The Ising ferromagnet in a field on a three-dimensional net with coordination 2, 3, 5 and 6, from its Lee–Yang zeros

The infinite net has sites A, B, C and D in each cell (r₁,r₂,r₃). The bonds are A–A(0,0,1), A–C, A–C(0,−1,0), A–D, A–D(0,−1,0), B–C, B–D(−1,0,0), D–D(0,0,1) and their translates, where a bare letter means cell 0. Relative to all spins up, each bond of unlike spins has weight u = e^(−2βJ) = 3/5, and each down spin z = e^(−2βh) = 1/2. Bound p = lim (ln Z)/N per site.

Bounds, including that on the zeros' angle, are rounded outwards (lower ones down, upper ones up). Gaps come from the printed numbers.

By Lee and Yang all zeros lie at z = e^(iθ), so p is the mean of g(x) = ½ ln(1/4 + (1/2)x) over x = 2 − 2cos θ in [0, 4], and g's derivatives alternate in sign. The cluster expansion p = Σ bₖzᵏ gives cₖ = ⟨cos kθ⟩ = −k bₖ, and then ⟨x⟩ = 2 − 2c₁, ⟨x²⟩ = 6 − 8c₁ + 2c₂, and so on.

A cell has one site of coordination 2, one site of coordination 3, one site of coordination 5 and one site of coordination 6, eight bonds, no triangles and three four-rings. Expanding the density of down spins on Weitz's tree of self-avoiding walks gives, per cell of four sites:
4b₁ = u² + u³ + u⁵ + u⁶, so c₁ ≈ −0.1751
4b₂ = u³ − (1/2)u⁴ − (1/2)u⁶ + u⁷ + u⁸ − (1/2)u¹⁰ − 2u¹¹ − (3/2)u¹², so c₂ ≈ −0.07956
4b₃ = −u⁵ + (1/3)u⁶ + 2u⁷ + 2u⁸ − (2/3)u⁹ − 4u¹⁰ + 4u¹¹ + 3u¹² − 9u¹³ − 7u¹⁴ − (5/3)u¹⁵ + 3u¹⁶ + 7u¹⁷ + (10/3)u¹⁸, so c₃ ≈ −0.001391
4b₄ = −(1/2)u⁶ + u⁷ + (11/4)u⁸ − u¹⁰ + 3u¹¹ + (15/4)u¹² − 12u¹³ − (37/2)u¹⁴ + 15u¹⁵ + (5/2)u¹⁶ − 44u¹⁷ + 55u¹⁹ + (155/4)u²⁰ + 8u²¹ − 20u²² − 26u²³ − (35/4)u²⁴, so c₄ ≈ −0.03843
4b₅ = 2u⁸ + u⁹ − (29/5)u¹⁰ + 19u¹² + 10u¹³ − 24u¹⁴ − (189/5)u¹⁵ − 21u¹⁶ − 11u¹⁷ − 2u¹⁸ + 64u¹⁹ + 11u²⁰ − 69u²¹ + 186u²² + 280u²³ − 102u²⁴ − (1609/5)u²⁵ − 203u²⁶ − 14u²⁷ + 115u²⁸ + 99u²⁹ + (126/5)u³⁰, so c₅ ≈ −0.03031
The next cₖ are about −0.0186, −0.0238, −0.0205, −0.0174.

For k = 0, 1, …, the moments mₖ = ⟨xᵏ⟩ begin 1, 36722/15625, then about 7.24171, 24.3012, 85.1018, 305.867. The means of (4 − x)xᵏ begin 25778/15625, then about 2.15912, 4.66566, 12.1030, 34.5402. These means, and the rules and series below, use the unrounded cₖ.

A Gauss, Radau or Lobatto rule replaces the spectrum by a few weighted nodes with the same moments up to order K, fixing none, one or both ends of x's range as nodes. The others are the roots of a polynomial that is orthogonal under the weight which vanishes at those ends. The rule integrates a Hermite interpolant of g, whose remainder has one sign, so rules with a node at 0 give lower bounds and the others upper bounds.
K = 1: Lobatto gives 0.4124 g(0) + 0.5876 g(4) ≈ −0.286 + 0.238, so p ≥ −0.048.
   Gauss gives g(2.350), so p ≤ 0.178.
K = 2: Radau gives 0.2373 g(0) + 0.76273 g(3.0813) ≈ −0.1645 + 0.2222, so p ≥ 0.057.
   Radau gives 0.6130 g(1.309) + 0.3870 g(4) ≈ −0.0308 + 0.1569, so p ≤ 0.127.
K = 3: Lobatto gives 0.1627 g(0) + 0.5433 g(2.161) + 0.2940 g(4) ≈ −0.113 + 0.078 + 0.119, so p ≥ 0.084.
   Gauss, from the roots of x² − 4.2379x + 2.7182, gives 0.4131 g(0.7879) + 0.5869 g(3.450) ≈ −0.091 + 0.200, so p ≤ 0.109.
K = 4: Radau, from the roots of x² − 5.143949x + 5.510070, gives 0.120223 g(0) + 0.39830 g(1.5208) + 0.4814815 g(3.623156) ≈ −0.083332 + 0.002060 + 0.174169, so p ≥ 0.0928.
   Radau, from the roots of x² − 3.25927x + 1.43744, gives 0.30648 g(0.52588) + 0.46191 g(2.7334) + 0.2316 g(4) ≈ −0.10230 + 0.11095 + 0.09391, so p ≤ 0.1026.

Gaps are relative to the last row's midpoint, p ≈ 0.0984.
K | p ≥ | p ≤ | gap/p
5 | 0.0961 | 0.1002 | 4.2%
6 | 0.0974 | 0.0992 | 1.8%
7 | 0.09802 | 0.09876 | 0.75%
8 | 0.09825 | 0.09858 | 0.34%
9 | 0.09835 | 0.09850 | 0.15%
These rules and 9 exact moments took 3 s. Up to K = 1 the lower rules don't beat the trivial p ≥ 0. The cluster expansion begins with about 0.087552 + 0.0099448 + 5.7962×10⁻⁵ + 0.00060045 ≈ 0.09816. Over a range of z, until the bounds grow wide, K = 8 gives:
z | p ≥ | p ≤
1/10 | 0.017909 | 0.017910
1/4 | 0.046313 | 0.046315
1/2 | 0.09825 | 0.09858
3/4 | 0.1536 | 0.1637

The magnetization is M = ⟨(3/4)/(1/4 + (1/2)x)⟩. That function's derivatives have the opposite signs, so the K = 9 rules swap sides and give 0.7756 ≤ M ≤ 0.7784. The lowest node of the upper rule for p, x = 0.154, proves that zeros come within 0.395 radians of z = 1.